How much charge puts OH⁸⁺'s 1sσ level at −28.125?

An electron in ℝ³ has H = −½Δ − λ(8/r_A + 1/r_B) in atomic units, with A and B fixed 0.2 apart. 1sσ is the lowest level with axial angular momentum 0. We enclose the coupling λ at which its energy is −28.125.

Bounds are rounded outwards (lower ones down, upper ones up), and the denominator ⟨P·WP⟩ is rounded down. Gaps come from the printed bounds.

Put ξ = (r_A+r_B)/0.2, η = (r_B−r_A)/0.2 and ψ = e^(−0.75ξ)P(ξ,η). Times 2r_Ar_B, the equation becomes LP = λWP, with W = 1.8ξ + 1.4η ≥ 0.4 and
LP = −(ξ²−1)(P_ξξ − 1.5P_ξ) − 2ξ(P_ξ − 0.75P) − (1−η²)(P_ηη − 0.5625P) + 2ηP_η.
L is symmetric for the weight e^(−1.5ξ), under which ξ and η are independent, with ⟨ξ⟩ = 5/3, ⟨ξ²⟩ = 29/9, ⟨η²⟩ = 1/3, ⟨η⁴⟩ = 1/5, ⟨η⁶⟩ = 1/7, ⟨η⁸⟩ = 1/9 and ⟨η¹⁰⟩ = 1/11.

λ is the lowest eigenvalue of this problem, and Temple's bound needs a floor ρ under the second. The values of 1/λ are the eigenvalues of the attraction relative to −½Δ + 28.125. For one charge Z they are (2/15)Z times 1 (once), 1/2, 1/3, …, from hydrogen's levels at m = 0. By Weyl's inequality, the sum's second is at most A's second plus B's first. So 1/λ₂ ≤ (16/15)(1/2) + (2/15)(1), and ρ = 3/2 will do. Adding the two top ones already gives λ ≥ 5/6.

L acts as
L(1) = 0.5625 + 1.5ξ − 0.5625η²,
L(η) = 2.5625η + 1.5ξη − 0.5625η³,
L(η²) = −2 + 6.5625η² + 1.5ξη² − 0.5625η⁴,
L(η³) = −6η + 12.5625η³ + 1.5ξη³ − 0.5625η⁵,
so P = 21 + 13η + 5η² + η³ has LP = 1.8125 + 31.5ξ + 27.3125η + 19.5ξη + 21η² + 7.5ξη² + 5.25η³ + 1.5ξη³ − 2.8125η⁴ − 0.5625η⁵ and WP = 37.8ξ + 29.4η + 23.4ξη + 18.2η² + 9ξη² + 7η³ + 1.8ξη³ + 1.4η⁴.
Then ⟨P·LP⟩/⟨P·WP⟩ ≈ 1776.562/2037.988, the mean, is between 0.87172 and 0.87173, so λ ≤ 0.87173. The residual f = LP − 0.87WP is
1.8125 − 1.386ξ + 1.7345η − 0.858ξη + 5.166η² − 0.33ξη² − 0.84η³ − 0.066ξη³ − 4.0305η⁴ − 0.5625η⁵.
Averaged over η, f² is about 8.175 − 8.851ξ + 2.516ξ², and its exact coefficients give ⟨f²⟩ ≤ 1.54. The variance is at most ⟨f²/W⟩/⟨P·WP⟩, and W ≥ 0.4 puts that under 1.54/(0.4×2037.988) ≤ 0.00189. Temple's bound, mean − variance/(ρ − mean), is λ ≥ 0.87172 − 0.00189/(3/2 − 0.87173) ≥ 0.8687.

Goerisch's device recovers what W ≥ 0.4 wastes: for any polynomial w, ⟨f²/W⟩ ≤ 2⟨fw⟩ − ⟨Ww²⟩ + ⟨(f−Ww)²⟩/0.4. From 3.85 at w = 0, the best w of degrees (0,1) in ξ and η gives 3.62 (λ ≥ 0.86889), (1,2) gives 1.54 (λ ≥ 0.87051), (1,4) gives 1.14 (λ ≥ 0.87082), (2,6) gives 0.760 (λ ≥ 0.87112) and (4,8) gives 0.628 (λ ≥ 0.87122).

At w = 0, dropping any term but the 21 from 21 + 13η + 5η² + η³ leaves only λ ≤ 0.952 without 13η, [0.700, 0.879] without 5η² and [0.858, 0.873] without η³.

Lehmann's method maximizes Temple's bound over all P of given degrees in ξ and η, still with ρ = 3/2. The small w has the same degrees as P, and the large w, which the gap refers to, one more in ξ and two more in η. Each row raises whichever degree turns out to help more.
degrees | λ ≥ (small w) | λ ≥ (large w) | λ ≤ | gap/λ | time
(0,0) | 0.058 | 0.735 | 0.959 | 26% | 1 ms
(0,1) | 0.781 | 0.855 | 0.879 | 2.8% | 2 ms
(0,2) | 0.8641 | 0.8699 | 0.8719 | 0.23% | 3 ms
(0,3) | 0.86948 | 0.87113 | 0.87169 | 0.064% | 4 ms
(1,3) | 0.87120 | 0.87145 | 0.87157 | 0.014% | 10 ms
(2,3) | 0.871411 | 0.871511 | 0.871558 | 0.0054% | 20 ms
(2,4) | 0.871504 | 0.871538 | 0.871556 | 0.0021% | 30 ms
(3,4) | 0.8715421 | 0.8715501 | 0.8715547 | 0.00053% | 60 ms
(4,4) | 0.8715503 | 0.8715530 | 0.8715546 | 0.00018% | 0.1 s

By scaling, charges 8 and 1 at the distance 0.2λ have the energy (−28.125)/λ². By the virial theorem, distance times energy falls as they part, so OH⁸⁺ at 0.2 has 1sσ below (−28.125)/0.871555 ≤ −32.26.